Weighted clusters for the transverse-field Ising ferromagnet on the columnar dimer square lattice, J = (−1, −0.2, −0.4), h = 1.2

Spins 1/2 with Pauli matrices X, Y, Z sit on the infinite columnar dimer square lattice. Its 2D cell has two sites (A1, A2), and A2(−1,0) is A2 shifted by (−1,0) cells. Each cell's four bonds form three symmetry classes:
class 1, J₁ = −1: A1–A2 (making dimers)
class 2, J₂ = −0.2: A1–A2(−1,0) (making dimers)
class 3, J₃ = −0.4: A1–A1(0,1), A2–A2(0,1) (making chains)
H = Σ J ZᵢZⱼ − h Σ Xᵢ counts each bond once, with h = 1.2. Bound the ground-state energy per site, e.

Bounds are rounded outwards (lower ones down, upper ones up). Unless stated otherwise, gaps and percentages come from the printed numbers.

Let z₁, z₂, z₃ be the means of ⟨ZZ⟩ over each class and x that of ⟨X⟩ over the sites. Then e = −0.5 z₁ − 0.1 z₂ − 0.4 z₃ − 1.2 x. A site's X term anticommutes with its half of its bonds, of norm 1. Their squares add, so e ≥ −√(1.2² + 1²) ≥ −1.5621.

Any state bounds e from above. These repeat a unit along the given cell vectors, perhaps with commuting or disjoint gates on top, so that interval arithmetic can evaluate them on the infinite lattice.
optimized unit | repeated by | e ≤
two unentangled spins | (1,0) (0,1) | −1.36 + 10⁻⁶
two spins with 4 commuting gates exp(−iθSᶻSᶻ), one a bond, in local axes | (1,0) (0,1) | −1.3787
one 16-site cluster | (2,−2) (1,3) | −1.3799
one 16-site cluster joined by three 4-site gates | (2,−2) (1,3) | −1.3812

For Anderson's cluster bound, spread one cell's total couplings, −1 for z₁, −0.2 for z₂, −0.8 for z₃ and −2.4 for x, over the matching terms in a cluster, to make an operator W. Averaged over its symmetry copies, ⟨W⟩ = 2e in the ground state, so e ≥ λ/2 for its lowest eigenvalue λ. The weights can be tuned, and other terms added with weights that cancel over equivalent places, since neither changes that average. These are five of 37 clusters tried with tuned weights, each the best trade-off of bound and simplicity in its size range, except IV, picked as a weaker contrast:
I, A1 with its four neighbours and two further sites: A1, A2(−1,0), A2, A1(0,1), A1(0,−1), A2(0,1), A2(0,−1)
II, a class-1 bond with its six neighbours: A1, A2, A1(1,0), A2(−1,0), A1(0,1), A1(0,−1), A2(0,1), A2(0,−1)
III, a class-1 bond with its six neighbours and two further sites: A1, A2, A1(1,0), A2(−1,0), A1(−1,0), A2(1,0), A1(0,1), A1(0,−1), A2(0,1), A2(0,−1)
IV, a class-2 bond with its six neighbours and two further sites: A1, A2(−1,0), A2, A1(−1,0), A1(1,0), A2(−2,0), A1(0,1), A1(0,−1), A2(−1,1), A2(−1,−1)
V, a square with its eight neighbours: A1, A2, A2(0,1), A1(0,1), A1(0,−1), A2(0,−1), A1(0,2), A2(0,2), A1(1,0), A2(−1,0), A1(1,1), A2(−1,1)

The table has certified lower bounds on e, with the number of free weights in brackets. The gap is from a row's best bound to the best trial state's energy, relative to that energy's magnitude, 1.3812.
cluster | sites | bonds by class | equal weights | tuned weights | added pair terms | added three-site terms | gap | seconds
I | 7 | 3+1+4 | −1.4395 | −1.4052 (6) | −1.4045 (16) | −1.4044 (61) | 1.7% | 0.7
II | 8 | 3+2+4 | −1.4734 | −1.3999 (3) | −1.3995 (5) | −1.3994 (12) | 1.3% | 0.6
III | 10 | 5+2+4 | −1.4517 | −1.3967 (5) | −1.3950 (15) | −1.3949 (50) | 0.99% | 5
IV | 10 | 2+5+4 | −1.5303 | −1.4084 (5) | −1.4062 (15) | −1.4061 (50) | 1.8% | 3
V | 12 | 4+4+8 | −1.4560 | −1.3916 (5) | −1.3899 (20) | not run | 0.63% | 5
On V, tuned weights close 86% of the gap from −1.4560 and added pair terms 2.3%. The 8 sites of II beat the 10 of IV by 0.0067.

Number the sites of V from 1 to 12. Each row's terms share its weight evenly.
for | terms | equal weight | mean in a ground state of that W | tuned weight
z₁ | 1–2, 3–4 | −0.5 | 0.739 | −0.84
z₁ | 5–6, 7–8 | −0.5 | 0.651 | −0.16
z₂ | 1–10, 2–9, 3–11, 4–12 | −0.2 | 0.264 | −0.2
z₃ | 1–4, 2–3 | −0.2 | 0.660 | −0.39
z₃ | 1–5, 2–6, 3–8, 4–7 | −0.4 | 0.585 | −0.42
z₃ | 9–11, 10–12 | −0.2 | 0.288 | 0.01
x | 1, 2, 3, 4 | −0.8 | 0.562 | −1.91
x | 5, 6, 7, 8 | −0.8 | 0.682 | −0.43
x | 9, 10, 11, 12 | −0.8 | 0.932 | −0.06
Equal weights let x be 0.562 on site 1 but 0.932 on the equivalent site 9. Tuning gives these two terms the weights −0.48 and −0.015, and both means become 0.721 in a mixture of the tuned W's lowest states. With these rounded weights, interval Cholesky factorization proves W ≥ −2.7835, so e ≥ −1.3918. The table's −1.3916 comes from a separate certificate, with the weights tuned to seven decimals.

That optimum still tells apart operators that the lattice makes equivalent. Added terms equalize the sets (a) and (b) in turn, each the best of up to four tried, using three of the 15 further free weights.
set | added terms | mean just before its turn | weight
(a) | Z₁Z₁₂, Z₄Z₁₀, Z₃Z₉, Z₂Z₁₁ | 0.434 | −0.06
(a) | Z₅Z₁₀, Z₇Z₁₂, Z₆Z₉, Z₈Z₁₁ | 0.480 | 0.06
(b) | Y₁Y₄, Y₂Y₃ | −0.097 | −0.03
(b) | Y₃Y₈, Y₄Y₇, Y₁Y₅, Y₂Y₆ | −0.092 | 0.01
(b) | Y₉Y₁₁, Y₁₀Y₁₂ | −0.024 | 0.02
The nine earlier weights are now −0.88, −0.12, −0.2, −0.43, −0.41, 0.04, −2.05, −0.32, −0.03. With this rounding, W ≥ −2.7808, so e ≥ −1.3904, a gain of 0.0014. With unrounded weights, the two steps bring 60% and 40% of the gain. The table's −1.3899 comes from a separate certificate, with all 20 free weights tuned to seven decimals.

The best lower bound is the table's entry for V with added pair terms, whose certificate isn't printed. So −1.3899 ≤ e ≤ −1.3812, which is 0.0212 to 0.0299 below the unentangled state's −1.36. Quantum Monte Carlo on 960 sites at temperature 1/10 gives an uncertified −1.3817 ± 0.0005.
uncertified mean | optimum of cluster V | best trial state | difference × coefficient in e
z₁ | 0.5755 | 0.6100 | −0.0173
z₂ | 0.4546 | 0.4948 | −0.0040
z₃ | 0.4865 | 0.5386 | −0.0208
x | 0.7184 | 0.6761 | 0.0508
The last column adds up to 0.0087, which is cluster V's gap.

Retuning cluster III, without added terms, at other values of h gives these bounds, beside its uncertified means:
h | e ≥ | z₁ | z₂ | z₃ | x
0.45 | −1.0511 | 0.95 | 0.95 | 0.95 | 0.23
0.7 | −1.1254 | 0.87 | 0.86 | 0.86 | 0.37
0.95 | −1.2375 | 0.74 | 0.69 | 0.71 | 0.54
1.45 | −1.5964 | 0.42 | 0.24 | 0.32 | 0.85
1.7 | −1.8173 | 0.34 | 0.16 | 0.22 | 0.91
2.2 | −2.2851 | 0.24 | 0.09 | 0.14 | 0.95
Used as a trial state at another h, the original ground state has energy e + (−x)(h − 1.2), which can't be below that row's bound. Since e ≤ −1.3812, h = 1.45 gives x ≤ (−1.5964 + 1.3812)/(−0.25) ≤ 0.861 and h = 0.95 gives x ≥ (−1.2375 + 1.3812)/0.25 ≥ 0.574.